Which solvable potential comes closest to a harmonic trap with a soft Coulomb centre?

In the continuum in three dimensions, H = −½∇² + V(r) (ħ = 1, unit mass), with V(r) = r²/2 − 4/√(1 + r²). With n radial nodes, bound the levels (n = 0, ℓ = 3), (n = 1, ℓ = 2), (n = 0, ℓ = 4) and (n = 2, ℓ = 3) by pointwise comparison with solvable potentials. Errors, in brackets, are relative to the kinetic energy.

Bounds are rounded outwards (lower ones down, upper ones up). Errors and the gap come from the printed numbers.

Let U be V plus the centrifugal term. If U − W ≥ c everywhere, min–max puts each level above c plus W's level, and U − W ≤ c puts it below. Each c is proved in interval arithmetic, for rounded parameters. Only some of the forms tried are listed. On each side the last is the best, leaving aside any that barely improves on a simpler one. Errors are measured from the middle of the node count's interval.

For n = 0, ℓ = 3, U = r²/2 − 4/√(1 + r²) + 6/r², and a validated node count gives 2.6395 < E < 2.6396, with a kinetic energy near 2.64.
- The pseudoharmonic form, W = ½[s(s − 1)/r² + b²r²], has the level ½[b(4n + 2s + 1)]. With s = 3.32 and b = 1: W = 3.8512/r² + 0.5r² and U − W ≥ −1.285, tightest at r ≈ 1.7. Adding ½[1·7.64] ≈ 3.820 gives E ≥ 2.53 (4.1%).
- The Pöschl–Teller form, W = ½[α²s(s − 1)/sinh²(αr) − α²b(b + 1) sech²(αr)], has the level ½[−α²(b − s − 2n)²] if b > s + 2n. With α = 0.18, s = 3.77 and b = 37.3: W = 0.16917498/sinh²(0.18r) − 23.143158 sech²(0.18r) and U − W ≥ 20.8407, tightest at r ≈ 1.4 and 2.4. Adding ½[−(0.18·33.53)²] ≈ −18.2130 gives E ≥ 2.627 (0.48%).
- Oscillator, with s = 4 and b = 1.17: W = 6/r² + 0.68445r² and U − W ≤ −2.5263, tightest at r ≈ 2.0. Adding ½[1.17·9] ≈ 5.2650 gives E ≤ 2.739 (3.8%).
- The trigonometric Rosen–Morse form, W = ½[s(s − 1)α²/sin²(αr) − bα cot(αr)], has the level ½[−b²/(2n + 2s)² + α²(n + s)²] inside a wall at π/α. With α = 0.58, s = 5 and b = 16.1: W = 3.364/sin²(0.58r) − 4.669 cot(0.58r) and U − W ≤ −0.2449, tightest at r ≈ 1.4 and 2.4. Adding ½[2.9² − (16.1/10)²] ≈ 2.9090 gives E ≤ 2.665 (0.96%).
- From above, the search found no gain from moving s away from 4 in the oscillator form.
The gap is 1.4%. This is how far the two best curves lie from U:
r | 1 | 1.4 | 1.9 | 2.4 | 2.9
probability inside r | 2% | 14% | 52% | 85% | 98%
Pöschl–Teller, below | 0.0747 | 0.0008 | 0.0062 | 0.00003 | 0.0342
trigonometric Rosen–Morse, above | 0.1581 | 0.0001 | 0.0133 | 0.0020 | 0.0679

For n = 1, ℓ = 2, U = r²/2 − 4/√(1 + r²) + 3/r², and a validated node count gives 3.6370 < E < 3.6371, with a kinetic energy near 3.10.
- Pseudoharmonic, with s = 2.35 and b = 1: W = 1.58625/r² + 0.5r² and U − W ≥ −1.606, tightest at r ≈ 1.4. Adding ½[1·9.7] ≈ 4.850 gives E ≥ 3.24 (13%).
- Pöschl–Teller, with α = 0.2, s = 2.83 and b = 31.7: W = 0.103578/sinh²(0.2r) − 20.7318 sech²(0.2r) and U − W ≥ 18.0376, tightest at r ≈ 0.99 and 2.7. Adding ½[−(0.2·26.87)²] ≈ −14.4399 gives E ≥ 3.597 (1.3%).
- Oscillator, with s = 3 and b = 1.13: W = 3/r² + 0.63845r² and U − W ≤ −2.325, tightest at r ≈ 2.2. Adding ½[1.13·11] ≈ 6.215 gives E ≤ 3.89 (8.2%).
- Trigonometric Rosen–Morse, with α = 0.62, s = 3.89 and b = 13.3: W = 2.16073162/sin²(0.62r) − 4.123 cot(0.62r) and U − W ≤ 0.0565, tightest at r ≈ 0.99 and 2.7. Adding ½[3.0318² − (13.3/9.78)²] ≈ 3.6712 gives E ≤ 3.728 (2.9%).

For n = 0, ℓ = 4, U = r²/2 − 4/√(1 + r²) + 10/r², and a validated node count gives 3.80853 < E < 3.80854, with a kinetic energy near 3.12.
- Pseudoharmonic, with s = 4.33 and b = 1: W = 7.20945/r² + 0.5r² and U − W ≥ −1.0916, tightest at r ≈ 2.0. Adding ½[1·9.66] ≈ 4.8300 gives E ≥ 3.738 (2.3%).
- Pöschl–Teller, with α = 0.14, s = 4.75 and b = 58.8: W = 0.1745625/sinh²(0.14r) − 34.459152 sech²(0.14r) and U − W ≥ 32.43098, tightest at r ≈ 1.6 and 2.6. Adding ½[−(0.14·54.05)²] ≈ −28.62974 gives E ≥ 3.8012 (0.24%).
- Oscillator, with s = 5 and b = 1.13: W = 10/r² + 0.63845r² and U − W ≤ −2.3251, tightest at r ≈ 2.2. Adding ½[1.13·11] ≈ 6.2150 gives E ≤ 3.890 (2.6%).
- Trigonometric Rosen–Morse, with α = 0.53, s = 6.11 and b = 19.8: W = 4.385143945/sin²(0.53r) − 5.247 cot(0.53r) and U − W ≤ −0.1021, tightest at r ≈ 1.6. Adding ½[3.2383² − (19.8/12.22)²] ≈ 3.9306 gives E ≤ 3.829 (0.66%).

For n = 2, ℓ = 3, U = r²/2 − 4/√(1 + r²) + 6/r², and a validated node count gives 6.9027 < E < 6.9028, with a kinetic energy near 4.56.
- Pseudoharmonic, with s = 3.33 and b = 1: W = 3.87945/r² + 0.5r² and U − W ≥ −1.295, tightest at r ≈ 1.7. Adding ½[1·15.66] ≈ 7.830 gives E ≥ 6.53 (8.2%).
- Pöschl–Teller, with α = 0.13, s = 3.8 and b = 69.1: W = 0.089908/sinh²(0.13r) − 40.9310395 sech²(0.13r) and U − W ≥ 38.6101, tightest at r ≈ 1.1 and 3.4. Adding ½[−(0.13·61.3)²] ≈ −31.7525 gives E ≥ 6.857 (1.0%).
- Oscillator, with s = 4 and b = 1.07: W = 6/r² + 0.57245r² and U − W ≤ −1.912, tightest at r ≈ 2.9. Adding ½[1.07·17] ≈ 9.095 gives E ≤ 7.19 (6.3%).
- Trigonometric Rosen–Morse, with α = 0.5, s = 5.42 and b = 23.1: W = 2.99455/sin²(0.5r) − 5.775 cot(0.5r) and U − W ≤ 1.38, tightest at r ≈ 1.3 and 3.5. Adding ½[3.71² − (23.1/14.84)²] ≈ 5.671 gives E ≤ 7.06 (3.4%).

By these comparisons, the step from (n = 0, ℓ = 3) up to (n = 1, ℓ = 2) is between 0.93 and 1.11, which proves their order.